Moment hierarchy for the spin-1/2 Heisenberg model on a bond-depleted triangular lattice, J = (1, 0.6, 0.5)

Spins 1/2 sit on an infinite triangular lattice with 2/9 of its bonds removed. Its 2D cell has nine sites (A1, A2, B, C1 to C6), and C5(1,0) is C5 shifted by (1,0) cells. Each cell's 21 bonds form three symmetry classes:
class 1, J₁ = 1: C1–C4, C2–C3, C5–C6 (making dimers)
class 2, J₂ = 0.6: A1–C1, A1–C2, A1–C3, A1–C4, A1–C5(1,0), A1–C6(1,0), A2–C1(0,−1), A2–C2, A2–C3, A2–C4(0,−1), A2–C5, A2–C6 (making a connected net)
class 3, J₃ = 0.5: B–C1, B–C2, B–C3(−1,1), B–C4(−1,0), B–C5, B–C6(0,1) (making six-arm stars)
H = Σ J Sᵢ·Sⱼ counts each bond once, with ħ = 1. Bound the ground-state energy per site, e.

Bounds and proved ranges are rounded outwards (lower ends down, upper ends up). Gaps and percentages come from the printed numbers.

Let c₁, c₂, c₃ be the means of ⟨S·S⟩ over each class. Then e = (1/3)c₁ + 0.8 c₂ + (1/3)c₃. Adding angular momenta shows 6c₂ ≥ −2 on a six-arm star (A1, C1, C2, C3, C4, C5(1,0), C6(1,0)), 6c₃ ≥ −2 on a six-arm star (B, C1, C2, C5, C4(−1,0), C6(0,1), C3(−1,1)) and c₁ + 2c₂ ≥ −3/4 on a triangle (A1, C1, C4). Multiplying by 1/45, 1/18 and 1/3 and summing gives e ≥ −0.4056.

Any state bounds e from above. These repeat a unit along the given cell vectors, perhaps with commuting or disjoint gates on top, so that interval arithmetic can evaluate them on the infinite lattice.
optimized unit | repeated by | e ≤
27 unentangled spins | (1,1) (1,−2) | −0.2211
27 spins with 63 commuting gates exp(−iθSᶻSᶻ), one a bond, in local axes | (1,1) (1,−2) | −0.3034
one 15-site and one 12-site cluster | (1,1) (1,−2) | −0.3086
one 15-site and one 12-site cluster joined by six 4-site and one 3-site gate | (1,1) (1,−2) | −0.3154

The matrix ⟨P†Q⟩ over any list of operators is positive semidefinite in every state. A ground state averaged over symmetries keeps its energy, so entries can be equated under translations and 12 point operations, and many vanish or coincide by spin symmetries and time reversal. Optimizing over the remaining entries, or moments, is a semidefinite program, whose dual certificate is verified in interval arithmetic. Lists are centred on A1, B and C1, with 1 included, and reach is the sum of an operator's sites' distances from the centre, in bonds. For example, with A1, C1, C2 as sites 0 to 2, the matrix's real part, summed over components, includes
P \ Q | S₀ | S₁ | S₂ | iS₀×S₁ | iS₀×S₂
S₀ | 3/4 | c₂ | c₂ | −c₂ | −c₂
S₁ | c₂ | 3/4 | ⟨S₁·S₂⟩ | c₂ | 0
S₂ | c₂ | ⟨S₁·S₂⟩ | 3/4 | 0 | c₂
iS₀×S₁ | −c₂ | c₂ | 0 | 3/8 − (1/2)c₂ | (1/2)⟨S₁·S₂⟩
iS₀×S₂ | −c₂ | 0 | c₂ | (1/2)⟨S₁·S₂⟩ | 3/8 − (1/2)c₂

rung | operators added (how many at each centre) | moments | e ≥ | relative gap to −0.3154 | uncertified c₁, c₂, c₃ | seconds
1 | Sᵢ to reach 1 (7+7+5) | 11 | −0.6635 | 110% | −0.14, −0.48, −0.71 | <0.1
2 | Sᵢ to reach 3 (31+37+31) | 62 | −0.6635 | 110% | −0.14, −0.48, −0.71 | <0.1
3 | Sᵢ·Sⱼ on bonds to reach 4 (21+36+26) | 139 | −0.4472 | 42% | −0.12, −0.32, −0.46 | <0.1
4 | Sᵢ×Sⱼ on bonds to reach 5 (45+54+50) | 457 | −0.3846 | 22% | −0.31, −0.22, −0.31 | 0.2
5 | rank-2 SᵢSⱼ on bonds to reach 4 (21+36+26) | 457 | −0.3773 | 20% | −0.32, −0.20, −0.32 | 0.3
6 | products of spins two steps apart to reach 2 (54+81+48) | 1143 | −0.3670 | 16% | −0.34, −0.19, −0.30 | 1
7 | three-spin products to reach 2 (60+60+24) | 1273 | −0.3563 | 13% | −0.34, −0.18, −0.30 | 2
8 | Sᵢ·Sⱼ on bonds to reach 6 (51+72+58); Sᵢ×Sⱼ on bonds to reach 8 (99+114+106); rank-2 SᵢSⱼ on bonds to reach 6 (51+72+58); products of spins two steps apart to reach 3 (72+117+84); three-spin products to reach 4 (156+156+132) | 4364 | −0.3503 | 11% | −0.34, −0.18, −0.29 | 39
Rank 2 is the symmetric traceless part of the tensor product, and pairs two steps apart get all three products. Three-spin products live on connected triples, as Sᵢ(Sⱼ·Sₖ) and Sᵢ·(Sⱼ×Sₖ). The levels of a six-arm star require 6c₃ ≥ −2, but rungs 1, 2 and 3 have −4.26, −4.26 and −2.76. Rung 4 has −1.86.

Starting from rung 7's −0.3563, each group of operators is either dropped or extended by one shell, and the extensions' gains were used to choose rung 8:
operators | e ≥ if dropped | next reach (how many) | moments | e ≥ if extended
Sᵢ | −0.3617 | 4 (49+61+55) | 1705 | −0.3562
Sᵢ·Sⱼ on bonds | −0.3564 | 5 (45+54+50) | 1478 | −0.3561
Sᵢ×Sⱼ on bonds | −0.3627 | 6 (51+72+58) | 1464 | −0.3561
rank-2 SᵢSⱼ on bonds | −0.3563 | 5 (45+54+50) | 1478 | −0.3563
products of spins two steps apart | −0.3590 | 3 (72+117+84) | 1538 | −0.3558
three-spin products | −0.3670 | 3 (108+132+84) | 1525 | −0.3532
Dropping three-spin products costs most, 0.0107 or 26% of that rung's gap. Of the extensions that were run, that of three-spin products gains most, 0.0031 or 7.6% of that rung's gap. Adding Sᵢ·Sⱼ on bonds gained 0.2163 at first, but only 0.0001 of that is lost by dropping them now.

Rung 8 raises the −0.4056 worked out above to −0.3503, with a separate certificate that isn't printed. So −0.3503 ≤ e ≤ −0.3154, which is 0.0943 to 0.1292 below the unentangled state's −0.2211. Diagonalizing 18 sites with periods (1,0) (1,−2) gives an uncertified −0.3371. Minimizing and maximizing a mean under rung 7 and e ≤ −0.3154 bounds it too.
symmetry-averaged mean | rung 8, uncertified | best trial state | proved range
c₁ | −0.341 | −0.355 | −0.659 to 0.056
c₂ | −0.176 | −0.161 | −0.284 to −0.025
c₃ | −0.288 | −0.204 | −0.330 to −0.134
S·S on A1–A2 (2 steps) | 0.148 | not run | ≥ −0.391
S·S on A1–B (2 steps) | 0.068 | not run | −0.209 to 0.238
S·S on A1–C5 (3 steps) | −0.050 | not run | ≥ −0.362
S·S on A1–C6 (3 steps) | −0.030 | not run | not run
S·S on A1–A1(1,0) (4 steps) | 0.101 | not run | not run

At other values of J₂, rung 7 and a state with commuting gates, its repeating unit and angles chosen afresh for each row, give these bounds, beside the rung's uncertified means:
J₂ | e ≥ | e ≤ | relative gap | c₁ | c₂ | c₃ | S·S on A1–A2
0 | −0.2973 | −0.2766 | 7.5% | −0.65 | 0.00 | −0.24 | −0.03
0.2 | −0.3021 | −0.2776 | 8.8% | −0.63 | −0.03 | −0.25 | 0.24
0.4 | −0.3166 | −0.2824 | 12% | −0.53 | −0.09 | −0.28 | 0.22
0.8 | −0.4075 | −0.3576 | 14% | −0.28 | −0.20 | −0.30 | 0.15
1 | −0.4671 | −0.4407 | 6.0% | −0.02 | −0.27 | −0.32 | 0.17
1.4 | −0.6351 | −0.6080 | 4.5% | 0.23 | −0.32 | −0.32 | 0.19